Relaxation of a shock in a biased exclusion process with up to 3 particles a site

A particle hops from a site with a to a neighbour with b at rate u(a)v(b) times 25/26 to the right and 1/26 to the left, where u(1…3) = 1, 1, 1 and v(0…2) = 1, 1, 1. Detailed balance makes minus the generator similar to a symmetric H = Σhᵢ on the infinite chain. Bound Δ, the infimum of its positive spectrum over finite changes to the empty chain, the full chain and the kink that is empty on the left and full on the right.

All bounds are rounded outwards (lower ones down, upper ones up). The percentage width comes from the printed bounds, as does the percentage after “at least”, which is rounded down.

By occupations, minus the generator has these nonzero blocks on one bond:
01 10 (and 1 more with this spectrum): [[1,−1], [−25,25]]/26, eigenvalues 0, 1
02 11 20 (and 1 more with this spectrum): [[1,−1,0], [−25,26,−1], [0,−25,25]]/26, eigenvalues 0, 21/26, 31/26
03 12 21 30: [[1,−1,0,0], [−25,26,−1,0], [0,−25,26,−1], [0,0,−25,25]]/26, characteristic polynomial x(x − 1)(338x² − 676x + 313), eigenvalues 0, (26 − 5√2)/26, 1, (26 + 5√2)/26
The largest eigenvalue of any block is at most 13/10. The slowest blocks on two bonds are
001 010 100 (and 1 more with this spectrum): [[1,−1,0], [−25,26,−1], [0,−25,25]]/26, eigenvalues 0, 21/26, 31/26
002 011 020 101 110 200 (and 1 more with this spectrum): [[1,−1,0,0,0,0], [−25,27,−1,−1,0,0], [0,−25,26,0,−1,0], [0,−25,0,26,−1,0], [0,0,−25,−25,51,−1], [0,0,0,0,−25,25]]/26, characteristic polynomial x(x − 1)(338x² − 676x + 313)(338x² − 1014x + 651), eigenvalues 0, (26 − 5√2)/26, (39 − √219)/26, 1, (26 + 5√2)/26, …
3 particles (and 1 more with this spectrum): characteristic polynomial x(676x² − 1222x + 521)(676x² − 1482x + 781)(676x² − 2028x + 1327)(676x³ − 3380x² + 5283x − 2504), eigenvalues 0, (47 − 5√5)/52, (57 − 5√5)/52, 0.893, (39 − √194)/26, …
4 particles (and 1 more with this spectrum): eigenvalues 0, 0.795, 0.885, 0.937, 0.954, …

Upper bounds. A lone particle or hole has the band w(1 − (5/13)cos k), with w = 1, so Δ ≤ 8/13. A kink's sector has exactly one zero mode, so by min–max the second level of any truncation is at least Δ. The configurations …0033…, …001233…, …0010233…, …002133…, …0013233… give [[1,−1,0,0,0], [−25,28,−1,−1,−1], [0,−25,28,0,0], [0,−25,0,28,0], [0,−25,0,0,28]]/26, whose lowest level is about 0.000468 and whose second is at most 0.769. A droplet, a few particles in the empty chain or holes in the full one, has no zero mode, so its first level counts. It is taken up to translation, at k = 0. Keeping more and more configurations, and leaving out sectors that repeat a last bound:
sector of | configurations kept | Δ ≤ | seconds, including any abandoned larger truncations
…0033… | 5, 22, 198 | 0.769, 0.621, 0.6025 | 0.6
…00133… | 7, 27, 232 | 0.803, 0.681, 0.637 | 0.7
…00200… | 3, 5, 9, 15, 31 | 0.855, 0.853, 0.853, 0.853, 0.853 | 0.05
…00300… | 6, 15, 45, 120, 496 | 0.910, 0.909, 0.909, 0.909, 0.909 | 1
…003100… | 10, 31, 122, 441 | 0.977, 0.938, 0.938, 0.938 | 1

Lower bounds. Let εₘ be the least nonzero level of m consecutive terms with open ends. Terms more than 1 apart commute, so their products are ≥ 0, and ‖h‖ ≤ 1.3. Squaring the block and adding its translates, as Knabe did, then gives Δ ≥ (mεₘ − 1.3)/(m − 1). Gosset and Mozgunov's weights j(m + 1 − j) on the terms give (35/32)(ε₅ − 13/70) at m = 5. More flexibly, a semidefinite program makes Σᵢⱼhᵢhⱼ/(m − |i − j|) − γΣhᵢ/m + Y⊗1 − 1⊗Y ≥ 0 on the block, where Y acts on the excited states of m − 1 terms, within each class of strings that they connect. Over all translates Y cancels and only distant products are missing, so H² ≥ γH and Δ ≥ γ.
m | largest matrix | εₘ ≥ | particles in it | Knabe | Gosset–Mozgunov | unknowns in Y | γ | seconds
2 | 12 | 0.6888 | 3 | 0.0776 | 0.0776 | 14 | 0.5982 | 0.06
3 | 44 | 0.6493 | 6 | 0.323 | 0.360 | 258 | 0.6011 | 0.3
4 | 155 | 0.6334 | 6 | 0.4112 | 0.444 | 3918 | 0.6013 | 13
5 | 580 | 0.6206 | 9 | 0.450 | 0.475 | – | not run | 1

What mattered at m = 3. Each version of that inequality is limited by a worst block state (uncertified), whose products at distance 0, 1, … add up to about the best γ, in units of its energy. With Y = 0 it has 19, 62, 19% of its energy on successive terms, whereas Y forces equal shares.
version | % of its energy in the leading parts of h, by particles n on the bond | products by distance | γ
Y = 0 | n = 3: 62, n = 1: 18, n = 5: 18, n = 2: 1, the rest: 1 | 0.880, −0.331, 0.001 | 0.550
no products beyond distance 1 | n = 3: 36, n = 1: 31, n = 5: 31, n = 2: 1, the rest: 1 | 0.922, −0.323 | 0.5991
full | n = 3: 34, n = 1: 32, n = 5: 32, n = 2: 1, the rest: 1 | 0.923, −0.323, 0.0004 | 0.6011

So 0.6013 ≤ Δ ≤ 0.6025, a width of 0.20% of the upper bound. The sector of …0033… therefore has a level at least 2.0% below the lone particle's and hole's bands.